Density-matrix bounds for OBNO as the B–N bond stretches, (8e, 8o)

The model geometry is planar Cs, with these bond lengths in Å: B–O1 1.20; B–N 1.49; N–O2 1.20. Angles: O1–B–N 170°, O2–N–B 118°. Dihedral: O1–B–N–O2 180°. From there B–N is set to r = 1.3, 1.49, 1.8, 2.2, 2.5, 3 and 3.7 Å, the pieces moving rigidly. At each point H is the Coulomb Hamiltonian of 8 electrons in the 8 natural orbitals of a ¹A′ CASSCF/def2-SVP solution, with 10 inner orbitals (9 a′, 1 a″) kept full. This finite model is defined by its integrals in double precision, and its lower bounds say nothing about the continuum.

Orbitals at 1.49 Å (Cs labels; main atomic weights):
1 (a′): σ(B–N); N 2s 53%, N 2p 27%
2 (a′): σ(B–N); N 2p 74%, B 2s 12%
3 (a′): in-plane π(B–O1); O1 2p 76%, B 2p 22%
4 (a″): π(B–O1); O1 2p 73%, B 2p 25%
5 (a″): π*(B–O1); B 2p 63%, O1 2p 24%
6 (a′): in-plane π*(B–O1); B 2p 63%, O1 2p 21%
7 (a′): σ*(B–N); B 2s 34%, N 2p 20%, B 2p 20%, non-valence 11%
8 (a″): π*(N–O2); N 2p 52%, O2 2p 30%, non-valence 14%

E(r) is H's lowest singlet eigenvalue, in millihartree (mEh) from −228.607 hartree. The correlation energy will mean its depth below the restricted Hartree–Fock solution of H that is reached from Φ, the closed-shell determinant of these orbitals with most weight in that state. How do the lower bounds hold up along this path, and do MP2 or coupled cluster fall below them?

Energy bounds are rounded outwards (lower ones down, upper ones up), and MP2, CCSD and CCSD(T) energies towards E. The bounds' gaps, and the percentages that follow, come from the printed numbers.

⟨H⟩ is linear in the one- and two-electron density matrices (the moments), so its minimum under conditions that every state obeys is a lower bound, here certified in interval arithmetic. The minimizing moments are called the optimum. With annihilators a, occupations n = a†a and their total N, ⟨B†B⟩ ≥ 0 for any linear combination B of monomials aa (D), a†a† (Q) or a†a (G). For aaa (T1) or a†aa (T2), the three-electron terms cancel in ⟨B†B + BB†⟩ ≥ 0. The moments are spin-invariant, and obey the sum rules ⟨X(N − 8)⟩ = ⟨XS_z⟩ = 0 for X = 1 or a†a.

Full CI gives the trial state Ψ (¹A′), which is numerically exact, so the gaps below are the lower bounds' own slack.
r | natural occupations | weight of Φ | correlation energy | E ≤
1.3 Å | 1.99 1.98 1.96 1.95 0.05 0.04 0.01 0.01 | 0.94 | 95.8 | −71.871
1.49 Å | 1.99 1.98 1.96 1.95 0.05 0.04 0.02 0.01 | 0.94 | 102 | −102.209
1.8 Å | 1.98 1.96 1.95 1.94 0.06 0.05 0.04 0.02 | 0.92 | 116 | −85.835
2.2 Å | 1.98 1.95 1.95 1.79 0.21 0.05 0.05 0.02 | 0.85 | 143 | −58.257
2.5 Å | 1.98 1.95 1.95 1.62 0.38 0.05 0.05 0.02 | 0.76 | 168 | −47.177
3 Å | 1.98 1.95 1.95 1.35 0.65 0.05 0.05 0.02 | 0.63 | 213 | −39.390
3.7 Å | 1.98 1.95 1.95 1.13 0.87 0.05 0.05 0.02 | 0.53 | 262 | −36.849

Lower bounds, with each gap as a share of the correlation energy:
r | DQ | DQG | DQG+T1 | DQG+T1+T2
1.3 Å | −583 (534%) | −81.45 (10%) | −75.71 (4.0%) | −72.473 (0.63%)
1.49 Å | −1027 (907%) | −111.30 (8.9%) | −105.63 (3.4%) | −102.817 (0.60%)
1.8 Å | −1419 (1149%) | −95.06 (8.0%) | −88.98 (2.7%) | −86.481 (0.56%)
2.2 Å | −1596 (1075%) | −67.73 (6.6%) | −61.08 (2.0%) | −58.969 (0.50%)
2.5 Å | −1672 (967%) | −56.62 (5.6%) | −49.84 (1.6%) | −47.915 (0.44%)
3 Å | −1769 (812%) | −48.51 (4.3%) | −41.81 (1.1%) | −40.234 (0.40%)
3.7 Å | −1868 (699%) | −45.76 (3.4%) | −39.04 (0.84%) | −37.816 (0.37%)
mean seconds | 0.1 | 0.2 | 0.5 | 4.1

Next is the DQG optimum, uncertified. An eigenvalue is the least value of a condition's mean square over B with coefficients of norm 1 (– if above −10⁻⁵).
r | DQG gap | largest difference from Ψ's occupations | T1 eigenvalue | T2 eigenvalue | gap closed by T1
1.3 Å | 9.579 | 0.0070 | −0.0057 | −0.0094 | 60%
1.49 Å | 9.091 | 0.0064 | −0.0064 | −0.010 | 62%
1.8 Å | 9.225 | 0.0066 | −0.0086 | −0.012 | 66%
2.2 Å | 9.473 | 0.0084 | −0.011 | −0.018 | 70%
2.5 Å | 9.443 | 0.0091 | −0.012 | −0.021 | 72%
3 Å | 9.12 | 0.010 | −0.014 | −0.024 | 73%
3.7 Å | 8.911 | 0.010 | −0.014 | −0.026 | 75%

At 1.3 Å, where the DQG gap is largest in mEh, Ψ has the leading weights |22220000⟩ 0.944, |22111100⟩ 0.018, |22202000⟩ 0.014 (digits are occupations of that point's natural orbitals, in order). The DQG optimum violates T1, for example on orbitals 3 [in-plane π(B–O1)], 4 [π(B–O1)], 5 [π*(B–O1)] and 6 [in-plane π*(B–O1)]. Take B₁ = a₅↑a₃↓a₃↑ and B₂ = a₆↓a₄↑a₃↑ (braces are anticommutators).
rounded mean of | Ψ | DQG
{B₁†, B₁} = n₃↑n₃↓n₅↑ + (1−n₃↑)(1−n₃↓)(1−n₅↑) = 1 − n₃↑ − n₃↓ − n₅↑ + n₃↑n₃↓ + n₃↑n₅↑ + n₃↓n₅↑ | 0.0245 | 0.0259
{B₂†, B₂} = n₃↑n₄↑n₆↓ + (1−n₃↑)(1−n₄↑)(1−n₆↓) | 0.0076 | 0.0055
{B₁†, B₂} = [n₃↑ + (1−n₃↑)]a†₃↓a†₅↑a₆↓a₄↑ = a†₃↓a†₅↑a₆↓a₄↑ | −0.0122 | −0.0142
In the last column the cross term's size exceeds the Cauchy–Schwarz limit √(0.0259×0.0055) = 0.0119. For B = B₁ + 2B₂, ⟨B†B + BB†⟩ = 0.0259 + 4×0.0055 − 4×0.0142 = −0.0089, against 0.0061 in Ψ. Alone, this 2×2 block gives E ≥ −81.31, closing 1.5% of the gap.

That optimum also violates T2, for example on orbitals 4 [π(B–O1)], 5 [π*(B–O1)] and 6 [in-plane π*(B–O1)]. Take B₁ = a†₆↓a₅↑a₄↓ and B₂ = a†₆↑a₅↑a₄↑.
rounded mean of | Ψ | DQG
{B₁†, B₁} = n₄↓n₅↑(1−n₆↓) + (1−n₄↓)(1−n₅↑)n₆↓ = n₆↓ + n₄↓n₅↑ − n₄↓n₆↓ − n₅↑n₆↓ | 0.0074 | 0.0060
{B₂†, B₂} = n₄↑n₅↑(1−n₆↑) + (1−n₄↑)(1−n₅↑)n₆↑ | 0.0017 | −0.0003
{B₁†, B₂} = −[n₅↑ + (1−n₅↑)]a†₄↓a†₆↑a₆↓a₄↑ = −a†₄↓a†₆↑a₆↓a₄↑ | −0.0021 | −0.0029
The last column's −0.0003 for B₂ is already impossible, and the cross term makes it worse. For B = B₁ + 2B₂, ⟨B†B + BB†⟩ = 0.0060 − 4×0.0003 − 4×0.0029 = −0.0068, against 0.0058 in Ψ. Alone, this 2×2 block gives E ≥ −81.40, closing 0.5% of the gap.

At 1.49 Å, Ψ has the leading weights |22220000⟩ 0.939, |22111100⟩ 0.017, |22202000⟩ 0.013. The DQG optimum violates T1, for example on orbitals 3 [in-plane π(B–O1)], 4 [π(B–O1)], 5 [π*(B–O1)] and 6 [in-plane π*(B–O1)]. Take B₁ = a₆↑a₄↓a₄↑ and B₂ = a₅↓a₄↑a₃↑.
rounded mean of | Ψ | DQG
{B₁†, B₁} = n₄↑n₄↓n₆↑ + (1−n₄↑)(1−n₄↓)(1−n₆↑) = 1 − n₄↑ − n₄↓ − n₆↑ + n₄↑n₄↓ + n₄↑n₆↑ + n₄↓n₆↑ | 0.0251 | 0.0261
{B₂†, B₂} = n₃↑n₄↑n₅↓ + (1−n₃↑)(1−n₄↑)(1−n₅↓) | 0.0067 | 0.0058
{B₁†, B₂} = −[n₄↑ + (1−n₄↑)]a†₄↓a†₆↑a₅↓a₃↑ = −a†₄↓a†₆↑a₅↓a₃↑ | 0.0120 | 0.0137
In the last column the cross term's size exceeds the Cauchy–Schwarz limit √(0.0261×0.0058) = 0.0123. For B = B₁ − 2B₂, ⟨B†B + BB†⟩ = 0.0261 + 4×0.0058 − 4×0.0137 = −0.0055, against 0.0039 in Ψ. Alone, this 2×2 block gives E ≥ −111.26, closing 0.4% of the gap.

That optimum also violates T2, for example on orbitals 2 [σ(B–N)], 4 [π(B–O1)], 5 [π*(B–O1)] and 7 [σ*(B–N)]. Take B₁ = a†₂↓a₄↓a₄↑ and B₂ = a†₇↑a₅↑a₄↑.
rounded mean of | Ψ | DQG
{B₁†, B₁} = (1−n₂↓)n₄↑n₄↓ + n₂↓(1−n₄↑)(1−n₄↓) = n₂↓ − n₂↓n₄↑ − n₂↓n₄↓ + n₄↑n₄↓ | 0.0245 | 0.0181
{B₂†, B₂} = n₄↑n₅↑(1−n₇↑) + (1−n₄↑)(1−n₅↑)n₇↑ | 0.0011 | 0.0002
{B₁†, B₂} = [n₄↑ + (1−n₄↑)]a†₄↓a†₇↑a₅↑a₂↓ = a†₄↓a†₇↑a₅↑a₂↓ | −0.0022 | −0.0052
In the last column the cross term's size exceeds the Cauchy–Schwarz limit √(0.0181×0.0002) = 0.0019. For B = B₁ + 3B₂, ⟨B†B + BB†⟩ = 0.0181 + 9×0.0002 − 6×0.0052 = −0.0113, against 0.0212 in Ψ. Alone, this 2×2 block gives E ≥ −111.28, closing 0.2% of the gap.

At 3.7 Å, Ψ has the leading weights |22220000⟩ 0.532, |22202000⟩ 0.408, |21120110⟩ 0.011. The DQG optimum violates T1, for example on orbitals 2 [in-plane π(B–O1)], 4 [σ(B–N)], 5 [σ*(B–N)] and 7 [in-plane π*(B–O1)]. Take B₁ = a₅↓a₅↑a₂↑ and B₂ = a₇↓a₅↑a₄↑.
rounded mean of | Ψ | DQG
{B₁†, B₁} = n₂↑n₅↑n₅↓ + (1−n₂↑)(1−n₅↑)(1−n₅↓) = 1 − n₂↑ − n₅↑ − n₅↓ + n₂↑n₅↑ + n₂↑n₅↓ + n₅↑n₅↓ | 0.434 | 0.436
{B₂†, B₂} = n₄↑n₅↑n₇↓ + (1−n₄↑)(1−n₅↑)(1−n₇↓) | 0.004 | −0.002
{B₁†, B₂} = [n₅↑ + (1−n₅↑)]a†₂↑a†₅↓a₇↓a₄↑ = a†₂↑a†₅↓a₇↓a₄↑ | −0.026 | −0.045
The last column's −0.002 for B₂ is already impossible, and the cross term makes it worse. For B = B₁ + 6B₂, ⟨B†B + BB†⟩ = 0.436 − 36×0.002 − 12×0.045 = −0.176, against 0.266 in Ψ. Alone, this 2×2 block, the better of two tried, gives E ≥ −45.42, closing 3.8% of the gap.

MP2, CCSD (iterated from the CISD amplitudes) and CCSD(T) are floating-point values for the same H, on the restricted Hartree–Fock solution that Φ relaxes to. A value below a lower bound is marked with the first rung that shows it. A ? means that the printed bounds do not decide. Unmarked values lie above E.
r | HOMO–LUMO gap (hartree) | MP2 | CCSD | CCSD(T)
1.3 Å | 0.79 | −55.0 | −70.49 | −71.42
1.49 Å | 0.84 | −82.5 | −100.92 | −101.76
1.8 Å | 0.75 | −58.9 | −84.57 | −85.39
2.2 Å | 0.49 | −15.1 | −57.05 | −57.93
2.5 Å | 0.38 | 11.0 | −46.06 | −47.069
3 Å | 0.27 | 39.5 | −38.53 | −39.82 ?
3.7 Å | 0.19 | 45.3 | −36.32 | −38.03 < DQG+T1+T2
CCSD(T) is below this H's exact energy at 3.7 Å, by at least −37.816 − (−38.03) = 0.214 mEh (0.082% of the correlation energy).

One point's lower bound and another's upper bound enclose E(3.7 Å) − E(1.49 Å), which the trial energies put at 65.36.
conditions | at least | at most | width over that
DQG | −45.76 − (−102.209) = 56.449 | −36.849 − (−111.30) = 74.451 | 28%
DQG+T1 | −39.04 − (−102.209) = 63.169 | −36.849 − (−105.63) = 68.781 | 8.6%
DQG+T1+T2 | −37.816 − (−102.209) = 64.393 | −36.849 − (−102.817) = 65.968 | 2.4%
DQG proves that 1.49 Å is the lowest of these points in this orbital space, whereas DQ cannot rule out 1.3 Å, 1.8 Å, 2.2 Å, 2.5 Å, 3 Å or 3.7 Å.